Heat-bath dynamics of the paths of a 4-state Markov chain

A doubly infinite sequence of the letters a, b, c, d is a stationary Markov chain, whose transition matrix is [[3,1,0,2], [2,2,1,1], [1,3,1,1], [1,1,3,1]]/6. At rate 1 each site is redrawn given all the others. Bound the generator's gap Δ in equilibrium.

All bounds are rounded outwards (lower ones down, upper ones up). The percentage width comes from the printed bounds, as does the percentage after “at least”, which is rounded down.

Minus the generator is H = Σhᵢ, with projectors hᵢ = 1 − (conditional average over site i). In each context, with a dot for that site, the odds of a:b:c:d are
9:2:0:2 in a·a
3:2:0:2 in a·b
0:1:0:6 in a·c
6:1:0:2 in a·d
6:4:1:1 in b·a
2:4:3:1 in b·b
0:2:1:3 in b·c
4:2:1:1 in b·d
3:6:1:1 in c·a
1:6:3:1 in c·b
0:3:1:3 in c·c
2:3:1:1 in c·d
3:2:3:1 in d·a
1:2:9:1 in d·b
0:1:3:3 in d·c
2:1:3:1 in d·d
The moves connect all fillings of 2 or more sites, so only constants are invariant.

Path coupling gives Δ ≥ κ if a one-site difference between two copies always heals faster, by κ, than it spreads. The same update rule extends to forbidden configurations, so the copies may pass through those. The difference heals at rate 1, and spreads at the total variation by which it shifts a neighbour's law. When the site beyond is a, b, c, d, that is:
difference | left | right | worst total
a/b | 24/91, 3/10, 2/11, 14/39 | 41/156, 29/70, 5/14, 19/72 | 2111/2730
a/c | 64/91, 1/2, 30/77, 26/63 | 69/143, 41/77, 3/7, 29/63 | 1237/1001
a/d | 8/117, 1/12, 9/77, 8/63 | 47/117, 9/13, 3/7, 29/63 | 671/819
b/c | 4/7, 2/5, 26/77, 32/91 | 5/22, 8/55, 2/21, 3/14 | 123/154
b/d | 5/21, 13/40, 19/77, 25/91 | 5/18, 51/130, 11/42, 9/28 | 373/520
c/d | 2/3, 1/2, 2/7, 2/7 | 32/99, 60/143, 2/7, 2/7 | 466/429
So κ = 1 − 1237/1001 = −236/1001, which fails.

H² is H plus anticommutators, and only nearby ones can be negative. They obey {hᵢ,hⱼ} ≥ −c(hᵢ + hⱼ), with c the largest canonical correlation below 1 between the two sites, given the rest. The leading cases, one for each nonzero value:
context | joint weights | c²
a··a | [[27,6,0,6], [6,4,1,1], [0,0,0,0], [6,4,6,2]] | 670761x² − 178619x + 3784 = 0, x = 0.243
a··b | [[9,6,0,6], [2,4,3,1], [0,0,0,0], [2,4,18,2]] | 869505x² − 412965x + 10784 = 0, x = 0.447
a··c | [[0,3,0,18], [0,2,1,3], [0,0,0,0], [0,2,6,6]] | 21609x² − 6713x + 192 = 0, x = 0.279
a··d | [[18,3,0,6], [4,2,1,1], [0,0,0,0], [4,2,6,2]] | 34398x² − 11051x + 208 = 0, x = 0.301
b··a | [[18,4,0,4], [12,8,2,2], [3,6,1,1], [3,2,3,1]] | 0.170
b··b | [[6,4,0,4], [4,8,6,2], [1,6,3,1], [1,2,9,1]] | 0.294
b··c | [[0,2,0,12], [0,4,2,6], [0,3,1,3], [0,1,3,3]] | 2520x² − 653x + 33 = 0, x = 0.190
b··d | [[12,2,0,4], [8,4,2,2], [2,3,1,1], [2,1,3,1]] | 70560x³ − 19089x² + 997x − 4 = 0, x = 0.202
c··b | [[3,2,0,2], [6,12,9,3], [1,6,3,1], [1,2,9,1]] | 0.195
d··b | [[3,2,0,2], [2,4,3,1], [3,18,9,3], [1,2,9,1]] | 0.201
So c ≤ 0.669: H² ≥ (1 − 2c)H has coefficient −0.338 and fails.

The transfer matrix on a, b, c, d is [[3,1,0,2], [2,2,1,1], [1,3,1,1], [1,1,3,1]]/6. From (6x + 1)(x − 1)(18x² − 6x + 1) = 0 its top eigenvalue is 1, with left vector (29, 25, 17, 20) and right (1, 1, 1, 1). So P(aa) = 29/182, P(ab) = 29/546, P(ad) = 29/273, P(ba) = 25/273, P(bb) = 25/273, P(bc) = 25/546, P(bd) = 25/546, P(ca) = 17/546, P(cb) = 17/182, P(cc) = 17/546, P(cd) = 17/546, P(da) = 10/273, P(db) = 10/273, P(dc) = 10/91, P(dd) = 10/273.

Upper bounds. A test function Σₓe^(ikx)uₓ gives Δ ≤ f/S, its Dirichlet form over its variance, per site. Below, [w] is 1 where the string w occurs and 0 elsewhere. For u = [aa] at k = 0, f sums probability × rate × |change|² over one direction of each move that contributes: a(b→a)a 29/1638 × 9/13 × 4; a(b→a)b 29/1638 × 3/7 × 1; a(b→a)d 29/3276 × 2/3 × 1; a(d→a)a 29/1638 × 9/13 × 4; a(d→a)b 29/1638 × 3/7 × 1; a(d→a)d 29/1638 × 2/3 × 1; b(b→a)a 25/819 × 1/2 × 1; b(c→a)a 25/3276 × 1/2 × 1; b(d→a)a 25/3276 × 1/2 × 1; c(b→a)a 17/546 × 3/11 × 1; c(c→a)a 17/3276 × 3/11 × 1; c(d→a)a 17/3276 × 3/11 × 1; d(b→a)a 10/819 × 1/3 × 1; d(c→a)a 5/273 × 1/3 × 1; d(d→a)a 5/819 × 1/3 × 1. S is the Fourier sum of the covariances at all distances, and both come from unrounded values. The best few distinct bounds from each length of string, with k the best multiple of π/2 or π/3 for each u:
u | mean | covariance at distance 0, 1, … | k | S | f | Δ ≤
[a] | 29/91 | 1798/8281, 957/16562, 0.0135 | 0 | 0.3587 | 0.1578 | 0.440
[a] − [b] | 4/91 | 4898/8281, 0.104, 0.0359 | 0 | 0.870 | 0.492 | 0.566
[a] − [c] | 12/91 | 4042/8281, 0.142, 0.0150 | 0 | 0.794 | 0.333 | 0.420
[c] − [d] | −3/91 | 3358/8281, −0.0743, −9/8281 | π | 14/25 | 0.300 | 0.536
[aa] | 29/182 | 0.134, 899/16562, 957/66248 | 0 | 0.2779 | 0.1774 | 0.639
[dc] | 10/91 | 810/8281, −100/8281, −145/49686 | π/2 | 0.1034 | 0.08844 | 0.856
Optimizing u on 2, 3, 4 sites (11, 41, 153 parameters, 0.08 s) gives Δ ≤ 0.391, 0.3844, 0.3840 at k = 3π/16.

Lower bounds. Let εₘ be the least nonzero level of m consecutive terms with the worst fixed boundary. Terms more than 1 apart commute, so their products are ≥ 0, and ‖h‖ ≤ 1. Squaring the block and adding its translates, as Knabe did, then gives Δ ≥ (mεₘ − 1)/(m − 1). Gosset and Mozgunov's weights j(m + 1 − j) on the terms give (25/21)(ε₄ − 1/5) at m = 4. A semidefinite program also finds a γ for which H² − γH splits into positive m-term pieces and positive distant products, so Δ ≥ γ.
m | largest matrix | εₘ ≥ | that boundary | Knabe | Gosset–Mozgunov | unknowns in the program | γ | seconds
2 | 15 | 0.3312 | a…b | none | none | 73 | 0.305 | 0.06
3 | 56 | 0.3596 | a…b | 0.0394 | 0.0827 | 1303 | 0.3765 | 0.8
4 | 209 | 0.3550 | a…a | 0.14 | 0.184 | – | not run | 0.1

So 0.3765 ≤ Δ ≤ 0.3840, a width of 2.0% of the upper bound. The level ε₄ ≤ 0.3551, with 31, 48, 18, 3% of its energy on successive terms, lies at least 5.6% below Δ: the ends put it inside the bulk gap.